Temple's bound with a proved gap for a 15-site piece of the square lattice in the Hubbard model

The sites, with one orbital each, lie on a square grid:

                     1   2
 3   4   5   6   7   8   9
10  11              12  13
                    14  15

The 18 nearest-neighbour bonds are 1–2, 3–4–…–9, 10–11, 12–13, 14–15, 1–8, 2–9, 3–10, 4–11, 8–12, 9–13, 12–14 and 13–15. The Hamiltonian is H = −Σ tᵢⱼhᵢⱼ + U Σ nᵢ↑nᵢ↓, where hᵢⱼ = Σσ (c†ᵢσ cⱼσ + h.c.) hops along a bond. The hopping tᵢⱼ is −0.3 on the diagonals 1–7, 1–9, 2–8, 3–11, 4–10, 5–11, 7–12, 8–13, 9–12, 12–15 and 13–14, and 1 on the other bonds, with U = 3.

With five electrons and total spin 1/2, this finite lattice model has 27,300 multiplets, with energies E₀ ≤ E₁ ≤ …. We bound E₀ from both sides, using only products of the Hamiltonian with vectors.

Bounds are rounded outwards: lower ones (including Temple's ρ) down, and upper ones (the mean energies) up. Differences and percentages come from the printed numbers.

Temple's inequality says that a state with mean energy m and variance σ² gives E₀ ≥ m − σ²/(ρ − m), provided that m < ρ ≤ E₁. It follows from ⟨(H − E₀)(H − ρ)⟩ ≥ 0. A Ritz value for E₁ is an upper bound, so it can't serve as ρ. But the repulsion is positive, so no level Eⱼ falls as U grows, and at U = 0 all are known. The one-electron levels are −2.17764, −1.89133, −1.60040, −1.39083, −1.12570, −0.83252, −0.49292, −0.30000, −0.04481, 0.19038, 0.61133, 1.38743, 1.88379, 2.52868 and 3.25453. Listing their occupations from the lowest up, the free doublets begin:

level | occupations | energy
E₀ | 221 | −9.73834
E₁ | 2201 | −9.52877
E₂ | 212 | −9.44741
E₃ | 22001 | −9.26364
E₄–E₅ | 2111 | −9.23784
E₆ | 122 | −9.16110
E₇ | 2102 | −9.02827
E₈–E₉ | 21101 | −8.97271
E₁₀ | 220001 | −8.97046
E₁₁–E₁₂ | 1211 | −8.95153
E₁₃ | 2021 | −8.94691
E₁₄–E₁₅ | 21011 | −8.76314
E₁₆ | 1202 | −8.74196
E₁₇ | 2012 | −8.73734
E₁₈–E₁₉ | 12101 | −8.68640
E₂₀ | 20201 | −8.68178
E₂₁–E₂₂ | 211001 | −8.67953
E₂₃–E₂₄ | 1121 | −8.66060
E₂₅ | 2200001 | −8.63086
E₂₆ | 21002 | −8.49801

The free E₁ gives ρ = −9.529, but at U = 3 the best trial state has m = −8.951983, which is above it. So start from E₂₆ ≥ −8.499 and raise U in steps, with the start and the steps planned from the numerical low spectrum up to the final U. Eⱼ ≥ x means that at most j levels lie below x, so finding i of them in a window under x leaves at most j − i below the window, there and at all larger U. Residuals verify each value to 10⁻⁴ (3.6 s in all, without the planning).

U | known | eigenvalues found below that | conclusion
0.3 | E₂₆ ≥ −8.499 | −8.5059, −8.5225, −8.5307, −8.5416, −8.5478, −8.5495, −8.5656, −8.5676, −8.6035, −8.6204, −8.6254, −8.6406 | E₁₄ ≥ −8.641
0.7 | E₁₄ ≥ −8.641 | −8.6589, −8.6595, −8.6727, −8.6756, −8.7058, −8.7138, −8.7748 | E₇ ≥ −8.775
1 | E₇ ≥ −8.775 | −8.7904 | E₆ ≥ −8.791
1.25 | E₆ ≥ −8.791 | −8.7985, −8.8150, −8.8621 | E₃ ≥ −8.863
2.2 | E₃ ≥ −8.863 | −8.8790 | E₂ ≥ −8.880
2.5 | E₂ ≥ −8.880 | −8.8875 | E₁ ≥ −8.888

So ρ = −8.888 is valid at U = 3, whereas such a chain from E₁₈ or E₂₅ is estimated to end near −8.98 or −9.00. The trial states are Lanczos vectors grown from the free ground doublet, which has Σ⟨nᵢ↑nᵢ↓⟩ = 0.0052 + 0.0039 + 0.0325 + 0.0978 + 0.0356 + 0.0322 + 0.0221 + 0.0792 + 0.0329 + 0.0140 + 0.0173 + 0.0323 + 0.0390 + 0.0077 + 0.0095 = 0.4612, and so m ≈ −9.73834 + 3×0.4612. The tridiagonal matrix begins with −8.35, −1.73, −0.28, 3.59, 1.43 on its diagonal and 1.76, 3.28, 5.16, 5.41 beside it. Lehmann's bound is Temple's for the vector of the same Krylov space that makes it highest. Widths are shares of the 0.598 that m gains in all.

Lanczos steps | m ≥ E₀ | σ² | ρ − m | Temple | width | Lehmann | width
0 | −8.354 | 3.11 | −0.534 | no bound | – | no bound | –
1 | −8.795 | 0.632 | −0.093 | no bound | – | no bound | –
2 | −8.882 | 0.314 | −0.006 | no bound | – | no bound | –
3 | −8.917 | 0.114 | 0.029 | −12.9 | 666% | −11.84 | 489%
4 | −8.9329 | 0.0620 | 0.0449 | −10.32 | 232% | −9.75 | 137%
6 | −8.9458 | 0.0163 | 0.0578 | −9.23 | 48% | −9.10 | 26%
8 | −8.9493 | 0.00558 | 0.0613 | −9.041 | 15% | −8.990 | 6.8%
10 | −8.950 | 0.00205 | 0.062 | −8.984 | 5.7% | −8.964 | 2.3%
12 | −8.95098 | 0.001073 | 0.06298 | −8.969 | 3.0% | −8.9565 | 0.92%
15 | −8.9514 | 0.000661 | 0.0634 | −8.962 | 1.8% | −8.9537 | 0.38%
20 | −8.95181 | 0.000290 | 0.06381 | −8.9564 | 0.77% | −8.95250 | 0.12%
25 | −8.95195 | 0.000079 | 0.06395 | −8.9532 | 0.21% | −8.95217 | 0.037%
30 | −8.951983 | 0.000011 | 0.063983 | −8.95216 | 0.030% | −8.952028 | 0.0075%

Taking E₀ ≈ −8.951983, after eight steps the upper bound is off by 0.0027 and Temple's by 0.089. The inequality allows the admixed states to sit at ρ, 0.0640 above E₀, while their typical excitation energy σ²/(m − E₀) is 0.00558/0.0027 ≈ 2.1. The numerical E₁ ≈ −8.823 in place of ρ would narrow Temple's last bracket by a factor of 2.02. Temple's last bound is −8.95216, and Lehmann's best gives −8.952028 ≤ E₀ ≤ −8.951983. This doublet is nondegenerate, with the next at least 0.063983 higher.